Seven quantum particles joined as a network of 10 bonds: bounds from springs

Seven distinguishable particles of mass 1 move in the one-dimensional continuum at zero total momentum. They are bonded along 13, 16, 23, 26, 34, 35, 36, 47, 56, 67, and H = Σpᵢ²/2mᵢ + Σ_bonds v(r), with ħ = 1. Bound the ground-state energy E for v = ln r and v = r³.

Bounds are rounded outwards (lower ones down, upper ones up), and the constants in their formulas in the safe direction. Percentages come from the printed numbers.

If the kinetic energy is at least Σap², with each p conjugate to its bond, then E is at least the sum of the lowest levels e(a) of ap² + v. The naive split divides each particle's 1/2m equally among its bonds. Any springs kr²/2 on the bonds give a split that wastes nothing: if their ground state has ⟨r²⟩ = (1/2)D on a bond, then a = kD²/2 and p = Σₗ⟨rₗ·r⟩pₗ/⟨r²⟩ (optimized Hall–Post). In the tables D, a and e are rounded down in turn, and sums count each bond of a row. For k = 1 the normal modes' z = ω² solve (z − 2)²(z² − 7z + 7)(z² − 9z + 17) = 0, and are 1.21, 2, 2, 2.70, 5.79, 6.30, so Σω = ΣD ≈ 10.49.
bonds | naive a | D | a
13, 16, 23, 26, 35, 56 | 1/4 + 1/10 = 7/20 | 1.04287 | 0.54378
34, 67 | 1/10 + 1/4 = 7/20 | 1.10776 | 0.61356
36 | 1/10 + 1/10 = 1/5 | 0.83200 | 0.34611
47 | 1/4 + 1/4 = 1/2 | 1.18242 | 0.69905

For v = ln r, scaling gives e(a) ≥ −0.529838 + (ln a)/2. The best springs obey k ∝ 1/D, solved by iteration (0.06 s) and rounded.
bond | naive e | e at k = 1 | tuned k | D | a | e
13 (×6) | −1.0548 | −0.8345 | 0.77 | 1.1795 | 0.5356 | −0.8421
34 (×2) | −1.0548 | −0.7741 | 0.68 | 1.3341 | 0.6051 | −0.7811
36 | −1.3346 | −1.0604 | 1 | 0.9091 | 0.4132 | −0.9718
47 | −0.8765 | −0.7089 | 0.62 | 1.4742 | 0.6737 | −0.7274
Summing over bonds gives E ≥ −10.6495 (naive), −8.3245 (k = 1) and −8.3140 (tuned k). Parabolas α + 4.84 kr²/2 that touch v lie above it, so envelope theory gives Σα + (1/2)Σω ≤ −11.4757 + 4.5435 × √4.84, and E ≤ −1.4800. A Gaussian with variances sD has ⟨H⟩ ≤ 1.1359/s + 5 ln s − 5.4217, so E ≤ −7.8317 at s = 0.227. Write it as exp(−ρ²/4s). Any function of this hyperradius ρ sees at most −0.75727∇² + 10 ln ρ − 13.501 in 6 dimensions, the operator that reproduces those terms, so E ≤ −7.9603.
Thus −8.3140 ≤ E ≤ −7.9603. Relative to ⟨T⟩ = 5, the three splits fall short by 54%, 7.3% and 7.1%, and the envelope misses by 130%. Tuning the springs closes 3% of the gap left at k = 1.

For v = r³, scaling gives e(a) ≥ 1.02294 a^(3/5). The best springs obey k ∝ √D, solved by iteration (0.06 s) and rounded.
bond | naive e | e at k = 1 | tuned k | D | a | e
13 (×6) | 0.5448 | 0.70974 | 0.95 | 1.07350 | 0.54739 | 0.71257
34 (×2) | 0.5448 | 0.76307 | 0.97 | 1.12640 | 0.61535 | 0.76440
36 | 0.3894 | 0.54122 | 0.85 | 0.86825 | 0.32038 | 0.51671
47 | 0.6748 | 0.82519 | 1 | 1.18907 | 0.70694 | 0.83076
Summing over bonds gives E ≥ 5.4226 (naive), 7.15099 (k = 1) and 7.15169 (tuned k). Parabolas α + 1.96 kr²/2 that touch v lie below it, so envelope theory gives Σα + (1/2)Σω ≥ −1.1969 + 5.1156 × √1.96, and E ≥ 5.9649. A Gaussian with variances sD has ⟨H⟩ ≤ 1.27891/s + 17.8250 s^(3/2), so E ≤ 7.1913 at s = 0.296. Functions of its hyperradius see at most −0.852607∇² + 1.08361 ρ³ in 6 dimensions, so E ≤ 7.1763.
Thus 7.15169 ≤ E ≤ 7.1763. Relative to the best upper bound, the three splits fall short by 24%, 0.35% and 0.34%, and the envelope misses by 17%. Tuning the springs closes 3% of the gap left at k = 1.